Metropolis dynamics of a binary source with two bits of memory

A doubly infinite stationary sequence of bits continues with a 1 after 00, 01, 10 and 11 with probabilities 1/4, 1/3, 2/3 and 3/4. Each site flips at the rate min(1, new probability/old probability). Bound the generator's gap Δ in equilibrium.

All bounds are rounded outwards (lower ones down, upper ones up), and net rates and the certificate's g − Σa are rounded down. The percentage width comes from the printed bounds, as does the percentage after “at least”, which is rounded down.

Minus the generator is H = Σhᵢ, where hᵢ flips site i (the dot), and is a projector times the sum g of its two rates:
context | 0 → 1 | 1 → 0 | g
00·00 | 32/243 | 1 | 275/243
00·01 10·00 | 64/81 | 1 | 145/81
00·10 01·00 | 1/6 | 1 | 7/6
00·11 01·01 10·10 11·00 | 1 | 1 | 2
01·10 | 27/128 | 1 | 155/128
01·11 11·10 | 1 | 64/81 | 145/81
10·01 | 1 | 27/128 | 155/128
10·11 11·01 | 1 | 1/6 | 7/6
11·11 | 1 | 32/243 | 275/243

Path coupling gives Δ ≥ κ if a one-site difference between two copies always heals faster, by κ, than it spreads. It spreads to a neighbour at the difference of that neighbour's two flip rates. The worst contexts, one for each net rate:
context | healing rate | spreading rates at offsets −2,−1,1,2 | net
0000·1010 | 7/6 | 160/243, 17/81, 0, 101/128 | −0.491
0001·0010 | 7/6 | 5/6, 0, 0, 5/6 | −1/2
0000·1000 | 7/6 | 160/243, 17/81, 0, 5/6 | −130/243
0000·0010 | 275/243 | 160/243, 17/486, 17/81, 5/6 | −49/81
0100·0010 | 275/243 | 5/6, 17/81, 17/81, 5/6 | −232/243
So it fails.

On 2 free sites (in parentheses) between fixed ones, the slowest blocks of H are
00(00,01,10,11)00 (and 1 more with this spectrum): [[128,−64,−64,0], [−486,567,0,−81], [−486,0,567,−81], [0,−486,−486,972]]/486, characteristic polynomial x(6x − 7)(1458x² − 5001x + 3748), eigenvalues 0, 1.11, 7/6, 2.32
00(00,01,10,11)01 (and 3 more with this spectrum): [[448,−384,−64,0], [−486,567,0,−81], [−486,0,972,−486], [0,−486,−486,972]]/486, characteristic polynomial x(1458x³ − 8877x² + 16535x − 9481), eigenvalues 0, 1.14, 1.82, 3.13
00(00,01,10,11)10 (and 3 more with this spectrum): [[9920,−1728,−8192,0], [−10368,20736,0,−10368], [−10368,0,12555,−2187], [0,−10368,−10368,20736]]/10368, eigenvalues 0, 1.18, 1.83, 3.16
01(00,01,10,11)01 (and 1 more with this spectrum): [[448,−384,−64,0], [−81,162,0,−81], [−384,0,768,−384], [0,−384,−64,448]]/384, characteristic polynomial x(6x − 7)(384x² − 1378x + 1119), eigenvalues 0, 7/6, 1.24, 2.35

On 3 free sites, the slowest blocks of H are
00(000,001,010,011,100,101,110,111)00 (and 1 more with this spectrum): [[32/81,−32/243,−32/243,0,−32/243,0,0,0], [−1,317/162,0,−1/6,0,−64/81,0,0], [−1,0,4/3,−1/6,0,0,−1/6,0], [0,−1,−1,3,0,0,0,−1], [−1,0,0,0,317/162,−64/81,−1/6,0], [0,−1,0,0,−1,283/128,0,−27/128], [0,0,−1,0,−1,0,3,−1], [0,0,0,−1,0,−1,−1,3]], eigenvalues 0, 0.848, 1.16, 1.82, 2.03, …
01(000,001,010,011,100,101,110,111)10 (and 1 more with this spectrum): [[4/3,−1/6,−1,0,−1/6,0,0,0], [−1,3,0,−1,0,−1,0,0], [−27/128,0,81/128,−27/128,0,0,−27/128,0], [0,−1/6,−1,13/6,0,0,0,−1], [−1,0,0,0,3,−1,−1,0], [0,−1,0,0,−1,3,0,−1], [0,0,−1,0,−1/6,0,13/6,−1], [0,0,0,−64/81,0,−32/243,−64/81,416/243]], eigenvalues 0, 0.838, 1.20, 2, 2.02, …

A short certificate, checked exactly, is M = 0.5{h₁,h₂} + 0.5{h₂,h₃} + {h₁,h₃} + ΣᵢΣ_P aᵢ(P) g(P) Pᵢ ≥ 0, where h = Σg(P) P, with one projector P for each context:
context | g | a₁, a₂, a₃ | g − Σa
00·00 | 275/243 | 0.39, 0.08, 0.39 | 0.271
00·01 | 145/81 | 0.7, 0.1, 0.72 | 0.270
00·10 | 7/6 | 0.2, 0, 0.69 | 0.276
00·11, 11·00 | 2 | 0.8, 0.1, 0.83 | 0.27
01·00 | 7/6 | 0.65, 0.02, 0.22 | 0.276
01·01, 10·10 | 2 | 0.85, 0.05, 0.83 | 0.27
01·10, 10·01 | 155/128 | 0.45, 0.04, 0.45 | 0.2709375
01·11, 10·00 | 145/81 | 0.73, 0.1, 0.69 | 0.270
10·11 | 7/6 | 0.65, 0, 0.24 | 0.276
11·01 | 7/6 | 0.22, 0, 0.67 | 0.276
11·10 | 145/81 | 0.69, 0.1, 0.73 | 0.270
11·11 | 275/243 | 0.4, 0.08, 0.38 | 0.271
The anticommutators have total weight 1 at each distance up to 2, as in H², and farther terms commute and have products ≥ 0. So the translates of M add up to at most H² − 0.27H, and Δ ≥ 0.27.

The transfer matrix on 00, 01, 10, 11 is [[9,3,0,0], [0,0,8,4], [4,8,0,0], [0,0,3,9]]/12. From (12x − 5)(x − 1)(12x² − x − 5) = 0 its top eigenvalue is 1, with left vector (4, 3, 3, 4) and right (1, 1, 1, 1). So P(000) = 3/14, P(001) = 1/14, P(010) = 1/7, P(011) = 1/14, P(100) = 1/14, P(101) = 1/7, P(110) = 1/14, P(111) = 3/14.

Upper bounds. A test function Σₓe^(ikx)uₓ gives Δ ≤ f/S, its Dirichlet form over its variance, per site. Below, [w] is 1 where the string w occurs and 0 elsewhere. For u = [0] at k = 0, f sums probability × rate × |change|² over one direction of each move that contributes: 00(1→0) 1/14 × 1 × 1; 10(1→0)00 2/63 × 1 × 1; 10(1→0)01 4/63 × 27/128 × 1; 10(1→0)10 1/84 × 1 × 1; 10(1→0)11 1/28 × 1/6 × 1; 01(1→0)0 1/56 × 1 × 1; 01(1→0)10 3/224 × 1 × 1; 01(1→0)11 9/224 × 64/81 × 1; 11(1→0)00 1/56 × 1 × 1; 11(1→0)01 1/28 × 1/6 × 1; 11(1→0)10 9/224 × 64/81 × 1; 11(1→0)11 27/224 × 32/243 × 1. S is the Fourier sum of the covariances at all distances, and both come from unrounded values. The best few distinct bounds from each length of string, with k the best multiple of π/2 or π/3 for each u:
u | mean | covariance at distance 0, 1, … | k | S | f | Δ ≤
[0] | 1/2 | 1/4, 1/28, 3/28 | 0 | 17/21 | 271/1008 | 271/816
[00] | 2/7 | 10/49, 13/98, 31/392 | 0 | 986/1029 | 229/504 | 0.475
[01] | 3/14 | 33/196, −9/196, 29/588 | π | 915/1904 | 355/1008 | 0.733
[000] | 3/14 | 33/196, 45/392, 117/1568 | 0 | 282/343 | 923/2016 | 0.557
[010] | 1/7 | 6/49, −1/49, 19/441 | π | 159/476 | 55/224 | 0.736
[0000] | 9/56 | 423/3136, 297/3136, 405/6272, 0.0420 | 0 | 1899/2744 | 223/504 | 0.640
Optimizing u on 3, 4, 5, 7, 9 sites (4, 8, 16, 64, 256 parameters, 0.6 s) gives Δ ≤ 0.3321, 0.3321, 0.3257, 0.3248, 0.3247 at k = 0.

Lower bounds. Let εₘ be the least nonzero level of m consecutive terms with the worst fixed boundary. Terms more than 2 apart commute, so their products are ≥ 0, and ‖h‖ ≤ 2. Squaring the block and adding its translates, as Knabe did, then gives Δ ≥ (mεₘ − 2² × 2)/(m − 2), which no length below makes positive. More flexibly, a semidefinite program makes Σᵢⱼhᵢhⱼ/(m − |i − j|) − γΣhᵢ/m + Y⊗1 − 1⊗Y ≥ 0 on the block, where Y acts on the excited states of m − 1 terms, within each class of strings that they connect. Over all translates Y cancels and only distant products are missing, so H² ≥ γH and Δ ≥ γ.
m | largest matrix | εₘ ≥ | that boundary | unknowns in Y | γ | seconds
3 | 8 | 0.8380 | 01…10 | 96 | 0.288 | 0.1
4 | 16 | 0.7768 | 01…01 | 448 | 0.295 | 0.2
5 | 32 | 0.6563 | 01…10 | 1920 | 0.3168 | 2
6 | 64 | 0.6045 | 01…01 | – | not run | 0.06
7 | 128 | 0.5489 | 01…10 | – | not run | 0.2
8 | 256 | 0.5146 | 01…01 | – | not run | 0.6

What mattered at m = 5. Each version of that inequality is limited by a worst block state (uncertified), whose products at distance 0, 1, … add up to about the best γ, in units of its energy. With Y = 0 it has 22.7, 4.7, 45.2, 4.7, 22.7% of its energy on successive terms (averaged over degenerate states), whereas Y forces equal shares.
version | % of its energy in the leading contexts | products by distance | γ
Y = 0 | 00·01: 12, 01·11: 12, 10·00: 12, 11·10: 12, the rest: 52 | 1.675, −0.095, −1.440, 0.001, 0.012 | 0.152
no products beyond distance 2 | 00·00: 11, 11·11: 11, 01·10: 11, 10·01: 11, the rest: 56 | 1.439, −0.110, −1.034 | 0.294
full | 00·00: 9.3, 11·11: 9.3, 00·01: 9.1, 01·11: 9.1, the rest: 63.2 | 1.529, −0.124, −1.102, 0.001, 0.013 | 0.3168

So 0.3168 ≤ Δ ≤ 0.3247, a width of 2.4% of the upper bound. The level ε₈ exceeds Δ by at least 58%.